Ising model on the flattened diamond lattice, with J₁, J₂, Y and h

The infinite flattened diamond lattice has sites (0,0,0), (1,1,1), repeated with periods (0,0,4), (2,0,2) and (0,2,2), with metric R² = 7x² + 7y² + z². Each site has a spin σ = ±1, and H = Σ J σᵢσⱼ + Σ Y σᵢσⱼσₖσₗ − Σ h σᵢ, counting each pair once, with couplings labelled by symmetry class. Y acts on every image of the parallelogram (0,0,0), (1,1,1), (0,0,4), (1,1,5) (2 per site).

class | R² | example | pairs per site
1 | 15 | (0,0,0) to (1,1,1) | 2
2 | 16 | (0,0,0) to (0,0,4) | 1

Bound the ground-state energy per site, E₀, for (J₁, J₂, Y, h) = (3, 2, 1, 6), (−6, 5, 1, 1) and (3, −3, 1, 2).

With spatial averages M = ⟨σ⟩, C = ⟨σᵢσⱼ⟩ and U = ⟨σᵢσⱼσₖσₗ⟩, the energy per site is E = 2J₁C₁ + J₂C₂ + 2YU − hM. An inequality that holds in every state of a small cluster can be averaged over all the cluster's symmetry images. That makes it a linear constraint on these moments in any configuration, periodic or not. Below, a, b, c, … are the values on a cluster's sites, in order, and brackets give the classes of their pairs. Each step adds a constraint that the last optimum violates, and minimizes E again. The steps were picked from a wider search, with the final certificate known.

For (3, 2, 1, 6), E = −6M + 6C₁ + 2C₂ + 2U. Term by term, E ≥ −16 at the moments (M, C₁, C₂, U) = (1, −1, −1, −1).
On the pair a (0,0,0), b (1,1,1) [in class 1], L₁ = ⟨(1−a)(1−b)⟩ = 1 − 2M + C₁ ≥ 0. It was −2 at the last optimum; now linear programming gives E ≥ −10 at (0, −1, −1, −1).
On the parallelogram a (0,0,0), b (1,1,1), c (0,0,4), d (1,1,5), add these lines, whose means follow the arrows:
  ab + cd → 2C₁
  abcd → U
Over 2⁴ states the least sum is −1, so L₂ = 1 + 2C₁ + U ≥ 0. It was −2; now E ≥ −7 at (1/2, 0, −1, −1).
On (0,0,0), (0,0,4) [in class 2], L₃ = ⟨(1−a)(1−b)⟩ = 1 − 2M + C₂ ≥ 0. It was −1; now E ≥ −6 at (0, −1, −1, 1).
On a (1,−1,3), b (0,0,4), c (0,0,0), d (1,1,1), e (2,0,2) [ab, cd, de, ea in class 1; bc in 2], one of a ≠ b, b ≠ c, c ≠ d, d ≠ e, e ≠ a must fail. Their failure rates obey 4(1 + C₁)/2 + (1 + C₂)/2 ≥ 1, or L₄ = 3 + 4C₁ + C₂ ≥ 0. It was −2; now E ≥ −28/5 at (1/5, −3/5, −3/5, 1/5).
The certificate is E + 28/5 = (6/5)L₁ + 2L₂ + (9/5)L₃ + (1/5)L₄, in which no term is negative. From above, a search of periodic cells suggests σ = −1 only where z ≡ 0, 2 mod 5 (10-site cell). Per cell 16 of 20 and 8 of 10 pairs are antiparallel, which matches the optimum, so E₀ = −28/5.
Relative to the ordering energy (a uniformly random configuration’s energy minus this one’s), 28/5, the gap went 186%, 79%, 25%, 7.1%, 0, and dropping one constraint reopens it to 43% (L₁), 43% (L₂), 25% (L₃) or 7.1% (L₄). For general couplings the multipliers are (2J₁ − 4J₂ − 4Y + 2h)/5 on L₁, 2Y on L₂, (8J₂ + 8Y + h − 4J₁)/10 on L₃ and (4J₁ + 2J₂ − 8Y − h)/10 on L₄. Varying h alone, the proof holds for 3 ≤ h ≤ 8. Above 8 the structure is beaten by σ = −1 only where x + y − z ≡ 0 mod 8 (4-site cell), with moments (1/2, 0, 0, −1).

For (−6, 5, 1, 1), E = −M − 12C₁ + 5C₂ + 2U. With L₁ to L₄, E ≥ −19 at (0, 1, −1, −1).
On the sites of L₂, add:
  −(ab + cd) → −2C₁
  abcd → U
Over 2⁴ states the least sum is −1, so L₅ = 1 − 2C₁ + U ≥ 0. It was −2; now E ≥ −15 at (0, 1, −1, 1).
On a (0,0,4), b (1,−1,3), c (2,0,2), d (1,1,1), e (0,0,0) [ab, bc, cd, de in 1; ea in 2], one of a = b, b = c, c = d, d = e, e ≠ a must fail. Their failure rates obey 4(1 − C₁)/2 + (1 + C₂)/2 ≥ 1, or L₆ = 3 − 4C₁ + C₂ ≥ 0. It was −2; now E ≥ −11 at (0, 1/2, −1, 0).
On the sites of L₂, add:
  ac + bd → 2C₂
  abcd → U
Over 2⁴ states the least sum is −1, so L₇ = 1 + 2C₂ + U ≥ 0. It was −1; now E ≥ −10 at (1/5, 3/5, −3/5, 1/5).
On a (0,0,0), b (1,1,1), c (2,0,2), d (0,0,4), e (1,1,5), add:
  −(a + e) → −2M
  −de − 2(ab + bc) → −5C₁
  ad + be → 2C₂
  ac − cd → 0, in a further class 4, with R² = 32
  abde → U
Over 2⁵ states the least sum is −4, so L₈ = 4 − 2M − 5C₁ + 2C₂ + U ≥ 0. It was −2/5; now E ≥ −49/5 at (0, 3/5, −3/5, 1/5).
The certificate is E + 49/5 = (11/20)L₅ + (21/10)L₆ + (19/20)L₇ + (1/2)L₈. Take σ = −1 only where z ≡ 0, 1, 2, 3, 9 mod 10 (10-site cell). Per cell 4 of 20 and 8 of 10 pairs are antiparallel, which matches the optimum, so E₀ = −49/5.
Relative to the ordering energy, 49/5, the gap went 94%, 53%, 12%, 2.0%, 0, and dropping one constraint reopens it to 8.4% (L₅), 43% (L₆), 9.7% (L₇) or 2.0% (L₈). The simpler choice of σ = −1 only where x + y − z ≡ 0, 1 mod 8 (4-site cell) has moments (0, 1/2, −1, 1), so the certificate's nonzero terms are L₅ = 1 and L₈ = 1/2, and it lies (11/20)·1 + (1/2)·(1/2) = 4/5 above the lower bound.

For (3, −3, 1, 2), E = −2M + 6C₁ − 3C₂ + 2U. With L₁ to L₈, E ≥ −7 at (0, −1, 1, 1).
The certificate is E + 7 = L₁ + 2L₂ + (1 + C₁) + 3(1 − C₂). Take σ = −1 only where x ≡ 0 mod 2 (2-site cell). Per cell 4 of 4 and 0 of 2 pairs are antiparallel, which matches the optimum, so E₀ = −7.
Relative to the ordering energy, 7, dropping one constraint reopens the gap to 29% (L₁) or 57% (L₂). As M = −(1/2)L₁ + (1/2)(1 + C₁), any configuration within ε of E₀ has −(1/2)ε ≤ M ≤ (1/2)ε.

The searches whose results were kept took 0.8 s.